A spin-6 Bose gas with collision energies 0, 1, 2, 4, 5, 5, 7: bounds for all particle numbers

N bosons of spin f = 6 share one spatial mode, so each has 13 states. With n_F the number of pairs of total spin F = 0, 2, 4, 6, 8, 10, 12,
H = n₂ + 2 n₄ + 4 n₆ + 5 n₈ + 5 n₁₀ + 7 n₁₂.
Bound the ground-state energy E_N for every N, and the energy per pair e = lim 2E_N/N².

Bounds are rounded outwards (lower ones down, upper ones up), and the certificate's constant and x_F terms down. Gaps and percentages come from the printed numbers, and pair fractions are rounded to sum to 1.

The energy per pair is linear in the fractions x_F of pairs with each F, and any condensate bounds it from above. In one Zeeman state the x_F are squared Clebsch–Gordan coefficients, and the energies are about 7 for |6⟩, 6.043 for |5⟩, 5.820 for |4⟩, 5.459 for |3⟩, 4.920 for |2⟩, 4.588 for |1⟩ and 4.432 for |0⟩. The lowest has x = (1/13, 14/143, 252/2431, 400/3553, 350/2717, 15876/96577, 30492/96577). Among all superpositions of two Zeeman states, the following have the two lowest interior minima. The state √p |6⟩ + √(1 − p) |−6⟩ has at most 7 p² + 7 (1 − p)² + 2.72933 p(1 − p), which is at most 4.1824 at p = 1/2. The state √p |1⟩ + √(1 − p) |−1⟩ has at most 4.58850 p² + 4.58850 (1 − p)² + 8.13192 p(1 − p), which is at most 4.3273 at p = 1/2. A search over all 13 amplitudes finds nothing below the best of these, so e ≤ 4.1824, with x ≈ (0.07692, 0.24176, 0.14399, 0.03406, 0.00318, 0.00009, 0.50000).

For k = 1, …, 12, the rank-k multipole's square, N + 2 Σ R_k(F) n_F with the 6j symbol R_k(F) = 13{6 6 F; 6 6 k}, isn't negative. So G_k = Σ R_k(F) x_F ≥ −1/(N − 1), which tends to 0. Minimizing over the x_F under such conditions bounds e from below. Start from e ≥ 0 at x₀ = 1, and each time impose the violated one that gains most. Only the closest runners-up are named, and bounds come from the unrounded minima.
1. G₁ = (−42 x₀ − 39 x₂ − 32 x₄ − 21 x₆ − 6 x₈ + 13 x₁₀ + 36 x₁₂)/42 is −1 there. Imposing G₁ ≥ 0 gives e ≥ 3.7692, at x₀ = 6/13 and x₁₂ = 7/13. In its place, G₃ (which was −1.0) would give 1.8837, G₅ (which was −1.0) would give 1.1994 and G₁₁ (which was −1.0) would give 1.0000.
2. G₃ = (−308 x₀ − 184 x₂ + 19 x₄ + 140 x₆ + 58 x₈ − 132 x₁₀ + 121 x₁₂)/308 is −0.25 there. Imposing G₃ ≥ 0 gives e ≥ 4.0813, at x₀ ≈ 0.215, x₄ ≈ 0.283 and x₁₂ ≈ 0.502. In its place, G₁₁ (which was −0.46) would give 3.9994, G₉ (which was −0.46) would give 3.9224 and G₇ (which was −0.46) would give 3.8327.
3. G₉ = (−9044 x₀ + 4522 x₂ − 3192 x₄ + 1505 x₆ + 2762 x₈ + 349 x₁₀ + 4 x₁₂)/9044 is −0.31 there. Imposing G₉ ≥ 0 gives e ≥ 4.1551, at x₀ ≈ 0.06034, x₂ ≈ 0.25025, x₄ ≈ 0.18419 and x₁₂ ≈ 0.50522. In its place, G₇ (which was −0.23) would give 4.1494.
4. G₁₀ = (624036 x₀ − 222870 x₂ − 20976 x₄ + 254541 x₆ + 77694 x₈ + 4981 x₁₀ + 36 x₁₂)/624036 is −0.0352 there. Imposing G₁₀ ≥ 0 gives e ≥ 4.1804, at x₀ ≈ 0.077, x₂ ≈ 0.243, x₄ ≈ 0.143, x₆ ≈ 0.036 and x₁₂ ≈ 0.501. In its place, G₆ (which was −0.0058) would give 4.1587.
All 12 now hold. As Σ x_F = 1,
x₂ + 2 x₄ + 4 x₆ + 5 x₈ + 5 x₁₀ + 7 x₁₂ ≥ 4.18036 + 2.5909 G₁ + 1.5234 G₃ + 0.78283 G₉ + 0.71666 G₁₀ + 0.57459 x₈ + 0.63465 x₁₀,
so for every N, 4.18036 N(N − 1) − 5.61379 N ≤ 2E_N ≤ 4.1824 N(N − 1). This certificate is rounded. The unrounded one, which isn't printed, proves the stronger 4.1804.

Unrounded, the best condensate has, for k ≤ 8, G₁ = 0, G₂ ≈ 0.63, G₃ = 0, G₄ ≈ 0.21, G₅ = 0, G₆ ≈ 0.034, G₇ = 0, G₈ ≈ 0.0024. With its energy rounded up to 4.1824, the excess of 0.00204 over 4.18036 comes from the certificate's terms (multiplier times value in the unrounded state), led by 0.57459·0.00318 for x₈ (90%), 0.63465·9.32×10⁻⁵ for x₁₀ (3%) and 0.71666·5.77×10⁻⁵ for G₁₀ (2%). The other 5% is rounding.

Any q of the bosons have at least the q-particle ground energy, so that energy per pair also bounds e. It can be taken for the plain H, or after subtracting the best multiples of the G_k.
q | levels | e ≥, plain | e ≥, with G_k | gap | time
2 | 7 | 0.0000 | 4.1804 | 0.31% | 2 ms
3 | 25 | 2.8664 | 4.1805 | 0.29% | 0.2 s
4 | 86 | 2.8664 | 4.1813 | 0.17% | 0.7 s
6 | 676 | 3.4058 | 4.1816 | 0.12% | 2 s
Gaps are shares of 440/91 − 4.1824, the gain over the mean pair energy. So 4.1816 ≤ e ≤ 4.1824, with the lower bound from the row q = 6, whose own certificate isn't printed. With the energy capped at that upper bound, the linear program proves that the optimal condensate has 0.076 ≤ x₀ and a spin per boson, √(42 G₁), of at most 0.17.

At finite N, the bounds on E_N are:
N | ≥ (same certificate) | ≥ (linear program at this N) | ≤ (diagonalization) | ≤ (condensate)
4 | 13.8 | 16.6 | 17.2 | 25.1
5 | 27.7 | 31.1 | 34.1 | 41.9
6 | 45.8 | 49.8 | 51.1 | 62.8
8 | 94.5 | 99.7 | 101.7 | 117.2
9 | 125.2 | 130.8 | 135.2 | 150.6